Bose–Hubbard model on the chain at fixed chemical potential: moment bootstrap

Each site of the infinite chain holds any number of bosons, n = b†b. A site has 2 neighbours.
H = −Σ_⟨ij⟩ (b_i†b_j + h.c.) + ¾ Σ n_i(n_i − 1) − (3/2) Σ n_i.
Bound e, the lowest energy per site over all particle numbers.

Bounds and proved ranges are rounded outwards (lower ends down, upper ends up). Gaps come from the rounded bounds.

For a first lower bound, dropping (b_i − b_j)†(b_i − b_j) ≥ 0 from every bond leaves ¾n(n − 1) − (7/2)n on each site. For n = 0, 1, 2, … this convex function starts 0, −7/2, −11/2, −6, −5, −5/2, so e ≥ −6.

Trial states give the upper bounds −4.7532 from a mean-field product with ⟨n⟩ = 2.59 and |⟨b⟩| = 1.55; −4.8478 from a product of clusters of 4 sites; −4.8876, −4.9098, −4.9124 and −4.9125 from matrix-product states of bond dimension 2, 4, 8 and 12.

The bootstrap works with the moments of a large periodic lattice's ground state, which stays a ground state when averaged over the space group, complex conjugation and the global phase. Let 1 be a neighbour of site 0, and average over the choices. Then
e = −(3/2)⟨n⟩ + ¾⟨b†²b²⟩ − 2⟨b₀†b₁⟩.
Minimizing this under constraints that the ground state obeys gives a lower bound. For any operators O, the matrix ⟨O†O′⟩ is positive (positivity), and ⟨[H, O]⟩ = 0 (stationarity). As no O can lower the energy, the matrix G(O, O′) = ½⟨O†[H, O′] + O′†[H, O]⟩ is positive too (stability). For example,
G(b, b) = (3/2)⟨n⟩ − (3/2)⟨b†²b²⟩ + 2⟨b₀†b₁⟩
G(b†, b†) = −3/2 + (3/2)⟨n⟩ + (3/2)⟨b†²b²⟩ − 2⟨b₀†b₁⟩
G(n, n) = 2⟨b₀†b₁⟩
G(b², b²) = (3/2)⟨b†²b²⟩ − 3⟨b†³b³⟩ + 4⟨b₀†²b₀b₁⟩
G(b†b², b†b²) = −3⟨b†³b³⟩ − (3/2)⟨b†⁴b⁴⟩ + 4⟨b₀†²b₀b₁⟩ + 2⟨b₀†³b₀²b₁⟩
G(b†², b†²) = −3 + 12⟨n⟩ + (33/2)⟨b†²b²⟩ + 3⟨b†³b³⟩ − 8⟨b₀†b₁⟩ − 4⟨b₀†²b₀b₁⟩
G(b, b†b²) = −(3/2)⟨b†³b³⟩ + 2⟨b₀†²b₀b₁⟩

The first rung is positivity for the operators 1, b₀², b₀³, and b, b† and n on site 0 and its 2 neighbours. Later rungs add stationarity and stability, which grow with the moments in use, and these groups of operators with their adjoints (not counting any that the first rung has):
hops (16 operators): b_i†b_j, n_j on bonds with an end within two steps
far (24 operators): b within seven steps
two-step (6 operators): b_i†b_k for two-step paths that contain site 0
cubics (70 operators): b_i, n_i b_i, n_i b_j, b_i†b_j² on the hops' bonds
pairs (25 operators): b_i², b_i b_j there
quartics (37 operators): b_i†²b_i², b_i†²b_i b_j, n_i n_j there
integers: ⟨O†(n₀ − m)(n₀ − m − 1)O′⟩ is positive, for m = 0…3 and O of degree 2 or less
Each dual certificate is checked in interval arithmetic. Its residual is controlled by a priori bounds ⟨b†ᵏbᵏ⟩ ≤ 3.4, 7.8, 17, 31, … for k = 1, 2, …, which follow from G(bᵏ, bᵏ) ≥ 0.

Each row keeps the earlier constraints. Where there was a choice, the first column shows the gap that each candidate would leave, and the best was taken, except that pairs went before integers. Gaps to −4.9125 are relative to the size of the best trial state's hopping energy, which is 4.94.
gap if added | added | moments | largest matrix | e ≥ | gap | seconds (other candidates excluded)
– | first rung | 7 | 4 | −6.0209 | 22% | 0.02
– | stationarity and stability | 10 | 4 | −6.0209 | 22% | 0.02
hops 2.7%, far 22%, two-step 14%, cubics 7.3%, pairs 22%, quartics 17%, integers 22% | hops | 65 | 20 | −5.0453 | 2.7% | 0.07
far 2.6%, two-step 2.1%, cubics 1.4%, pairs 1.9%, quartics 1.2%, integers 2.7% | quartics | 200 | 57 | −4.9709 | 1.2% | 0.2
far 1.1%, two-step 1.0%, cubics 0.82%, pairs 1.2%, integers 1.1% | cubics | 656 | 57 | −4.9532 | 0.82% | 1
far 0.72%, two-step 0.78%, pairs 0.82%, integers 0.82% | far | 761 | 57 | −4.9481 | 0.72% | 2
two-step 0.66%, pairs 0.72%, integers 0.72% | two-step | 813 | 63 | −4.9449 | 0.66% | 2
pairs 0.66%, integers 0.65% | pairs | 850 | 63 | −4.9449 | 0.66% | 2
– | integers | 956 | 63 | −4.9448 | 0.65% | 3
The last rung has 93 stationarity equations. Its gap is 1.5% without stability, 1.0% without cubics, 0.93% without hops, 0.87% without quartics, 0.78% without far, 0.72% without two-step, 0.68% without stationarity, 0.66% without integers and still 0.65% without pairs.

Some optimal moments of the first and last rungs follow. They are uncertified, and quantities at an optimum use their unrounded values. Extremizing a moment on the last rung, with the energy held below the best trial state's, proves a range for it. A dash marks a first-rung moment that isn't in e.
moment | first rung | last rung | proved range
⟨n⟩ | 2.83 | 2.64 | 2.55 to 2.73
⟨b†²b²⟩ | 5.19 | 5.35 | 4.97 to 5.74
⟨b₀†b₁⟩ | 2.83 | 2.50 | 2.40 to 2.57
⟨n₀n₁⟩ | – | 6.65 | 6.21 to 7.09
⟨b†³b³⟩ | – | 7.95 | 7.01 to 8.88
At the last optimum, G(b, b†b²)² ≤ G(b, b) G(b†b², b†b²) reads 0.579² ≤ 0.932 × 5.53. The density is strictly between 2 and 3, which excludes a Mott insulator of integer filling. In all, −4.9448 ≤ e ≤ −4.9125. Fitted to the last rung's moments, the operator A ≈ b₀ + 0.23n₀b₀ − 0.74 Σ_j b_j + 0.056n₀ Σ_j b_j − 0.07 Σ_j n_j b_j has ⟨A†A⟩ = 0.0042 before rounding, against 2.6 for its first term alone, so its square is a nearly tight constraint.

With stationarity, stability, hops, quartics and cubics added, at other chemical potentials:
coefficient of Σ n | e ≥ | trial state's e | ⟨n⟩
−3/4 | −3.164 | −3.129 | 2.01 to 2.23
−9/8 | −4.010 | −3.973 | 2.27 to 2.49
−15/8 | −5.993 | −5.953 | 2.79 to 3.00
−9/4 | −7.129 | −7.086 | 3.05 to 3.25